Handy–Bessis bounds for the potential −0.25r³ + r⁴ (three dimensions, ℓ = 2)

A particle in three dimensions has H = ½p² + V(r), with V = −0.25r³ + r⁴ and ħ = m = 1. Its angular momentum is ℓ = 2. Bound the lowest level of this sector, E₀.

Bounds, including derived ones, are rounded outwards (lower ones down, upper ones up). Widths and widening factors come from the printed numbers.

The reduced radial function u obeys −0.5u″ + Uu = Eu, with U = 3r⁻² − 0.25r³ + r⁴, and vanishes at the origin like r³. The lowest state has no node, so μₜ = ∫rᵗ Gu dr, with G = r³, are the moments of a positive measure. For a test function Gh, (H − E)Gh = GR with
  R = −0.5h″ − 3r⁻¹h′ + (r⁴ − 0.25r³ − E)h.
At E = E₀, ∫GRu dr = 0. Taking h = rᵗ gives
  μₜ₊₄ − 0.25μₜ₊₃ − Eμₜ − 0.5t(t + 5)μₜ₋₂ = 0
With μ₀ = 1, in terms of E, μ₁, μ₋₁, μ₂ and μ₃,
  μ₄ = E + 0.25μ₃
  μ₅ = (4E + 16Eμ₁ + 48μ₋₁ + μ₃)/16
  μ₆ = (448 + 4E + 16Eμ₁ + 48μ₋₁ + 64Eμ₂ + μ₃)/64
  μ₇ = (448 + 4E + 3072μ₁ + 16Eμ₁ + 48μ₋₁ + 64Eμ₂ + μ₃ + 256Eμ₃)/256

Their Hankel matrix must be positive, also when weighted by r⁻¹. For instance,
  μ₂μ₄ − μ₃² = Eμ₂ + 0.25μ₂μ₃ − μ₃² ≥ 0
  μ₃μ₅ − μ₄² = −E² − 0.25Eμ₃ + Eμ₁μ₃ + 3μ₃μ₋₁ ≥ 0
Where that fails, some h has R > 0, which the integral above forbids at E₀. At E = 5,
  h = r² − 4r + 4.14
  h′ = 2r − 4
  h″ = 2
  R = r⁶ − 4.25r⁵ + 5.14r⁴ − 1.035r³ − 5r² + 20r − 27.7 + 12r⁻¹
R is positive for r > 0, with minimum 0.15 at r ≈ 0.986. As h > 0 too, the local energy E + R/h exceeds E, and E₀ > 5 (Barta).
At E = 8.6,
  h = r⁴ − 6r³ + 11r² − 3.7r − 4.54
  h′ = 4r³ − 18r² + 22r − 3.7
  h″ = 12r² − 36r + 22
  R = r⁸ − 6.25r⁷ + 12.5r⁶ − 6.45r⁵ − 12.215r⁴ + 52.735r³ − 112.6r² + 103.82r − 37.956 + 11.1r⁻¹
R is positive for r > 0, with minimum 0.047 at r ≈ 1.61. Here h changes sign at r ≈ 1.87. Kept only where h < 0, so that hR < 0, the test function is a trial state of energy below E, so E₀ < 8.6.
The table has the best bounds found as more moments are used, each with an exactly checked h. Diagonalization guides the search for E. The interval's width is relative to the first excitation energy in this sector, E₁ − E₀ ≈ 5.93.

moments up to | matrix size | E₀ | width | seconds
r⁴ | 3 | ≥ −0.1 | — | 0.04
r⁶ | 4 | ≥ 5.2 | — | 0.05
r⁸ | 5 | [5.7, 8.0] | 0.39 | 0.08
r¹⁰ | 6 | [6.19, 6.53] | 0.057 | 0.09
r¹² | 7 | [6.363, 6.426] | 0.011 | 0.1
r¹⁴ | 8 | [6.376, 6.3882] | 0.0021 | 0.1
r¹⁶ | 9 | [6.3841, 6.3867] | 4.4×10⁻⁴ | 0.2
r²⁰ | 11 | [6.384691, 6.38480] | 1.8×10⁻⁵ | 0.3
r²⁴ | 13 | [6.3847065, 6.3847101] | 6.1×10⁻⁷ | 0.3
r²⁸ | 15 | [6.38470706, 6.38470719] | 2.2×10⁻⁸ | 0.5

With moments up to r¹⁰: leaving out the matrix weighted by r⁻¹ widens the interval to [3.6, 11.5], by a factor of 23. Any positive factor may multiply both the measure and the test function, which changes the recursion. With moments up to r¹⁰, and factors scaled to the diagonalized state's size:

factor | E₀ | width
exp(−r) | [6.336, 6.64] | 0.051
exp(−3r) | [6.24, 6.47] | 0.039
exp(−8r) | [6.18, 7.4] | 0.21
exp(−0.5r²) | [6.360, 6.428] | 0.011
exp(−r²) | [6.370, 6.394] | 0.0040
exp(−3r²) | [−10.4, 7.1] | 3.0

With the factor exp(−r²),
  R = −0.5h″ + (2r − 3r⁻¹)h′ + (r⁴ − 0.25r³ − 2r² + 7 − E)h
  μₜ₊₄ − 0.25μₜ₊₃ − 2μₜ₊₂ + [(2t + 7) − E]μₜ − 0.5t(t + 5)μₜ₋₂ = 0
At E = 6.34,
  h = r⁴ − 5r³ + 7.4r² − 4.57r + 4.9
  h′ = 4r³ − 15r² + 14.8r − 4.57
  h″ = 12r² − 30r + 14.8
  R = r⁸ − 5.25r⁷ + 6.65r⁶ + 3.58r⁵ − 0.0975r⁴ − 25.385r³ + 6.684r² + 47.8438r − 48.566 + 13.71r⁻¹
R is positive for r > 0, with minimum 0.016 at r ≈ 1.37. Also h > 0, so E₀ > 6.34.
At E = 6.4,
  h = r⁶ − 8.4r⁵ + 26r⁴ − 37.5r³ + 30r² − 13.6r − 7.48
  h′ = 6r⁵ − 42r⁴ + 104r³ − 112.5r² + 60r − 13.6
  h″ = 30r⁴ − 168r³ + 312r² − 225r + 60
  R = r¹⁰ − 8.65r⁹ + 26.1r⁸ − 27.2r⁷ − 0.025r⁶ − 35.14r⁵ + 126.52r⁴ − 8.43r³ − 315.04r² + 414.64r − 214.488 + 40.8r⁻¹
R is positive for r > 0, with minimum 0.014 at r ≈ 1.18. Here h changes sign at r ≈ 2.64, so E₀ < 6.4.

moments up to | E₀ with this factor | width | seconds
r⁴ | ≥ 5.7 | — | 0.04
r⁶ | [5.7, 6.55] | 0.14 | 0.06
r⁸ | [6.349, 6.54] | 0.032 | 0.08
r¹⁰ | [6.370, 6.394] | 0.0040 | 0.09
r¹² | [6.3826, 6.3864] | 6.4×10⁻⁴ | 0.1
r¹⁴ | [6.38453, 6.38509] | 9.4×10⁻⁵ | 0.1
r¹⁶ | [6.38464, 6.384721] | 1.4×10⁻⁵ | 0.2
r²⁰ | [6.3847058, 6.38470729] | 2.5×10⁻⁷ | 0.3

Together, these bounds put E₀ in [6.38470706, 6.38470719]. E₀ is concave in the coefficient of r⁴ in V, with slope ⟨r⁴⟩. The same method gives E₀ ≥ 6.2038773 at 0.93 and E₀ ≥ 6.5562318 at 1.07. The chords to E₀ ≤ 6.38470719 at 1 put ⟨r⁴⟩ in [2.45, 2.59], and diagonalization gives 2.51.

Let E* be the lowest level for ℓ = 3. With test functions r⁴ exp(−r²) h,
  R = −0.5h″ + (2r − 4r⁻¹)h′ + (r⁴ − 0.25r³ − 2r² + 9 − E)h
  μₜ₊₄ − 0.25μₜ₊₃ − 2μₜ₊₂ + [(2t + 9) − E]μₜ − 0.5t(t + 7)μₜ₋₂ = 0
  μ₄ = −9 + E + 2μ₂ + 0.25μ₃
  μ₅ = (−36 + 4E − 176μ₁ + 16Eμ₁ + 64μ₋₁ + 8μ₂ + 33μ₃)/16
  μ₆ = (−612 + 132E − 176μ₁ + 16Eμ₁ + 64μ₋₁ − 568μ₂ + 64Eμ₂ + 65μ₃)/64
At E = 8.79,
  h = r⁴ − 4.7r³ + 6.4r² − 3.9r + 5.05
  h′ = 4r³ − 14.1r² + 12.8r − 3.9
  h″ = 12r² − 28.2r + 12.8
  R = r⁸ − 4.95r⁷ + 5.575r⁶ + 3.9r⁵ + 1.435r⁴ − 22.6495r³ − 5.156r² + 61.881r − 56.5395 + 15.6r⁻¹
R is positive for r > 0, with minimum 0.014 at r ≈ 1.33. Also h > 0, so E* > 8.79.
At E = 9.2,
  h = r² − 1.2r − 1.8
  h′ = 2r − 1.2
  h″ = 2
  R = r⁶ − 1.45r⁵ − 3.5r⁴ + 2.85r³ + 7.4r² − 2.16r − 8.64 + 4.8r⁻¹
R is positive for r > 0, with minimum 0.15 at r ≈ 1.62. Here h changes sign at r ≈ 2.07, so E* < 9.2.
Moments up to r²⁰ put E* in [8.8276511, 8.82765273], and E* − E₀ in [2.44294391, 2.44294567].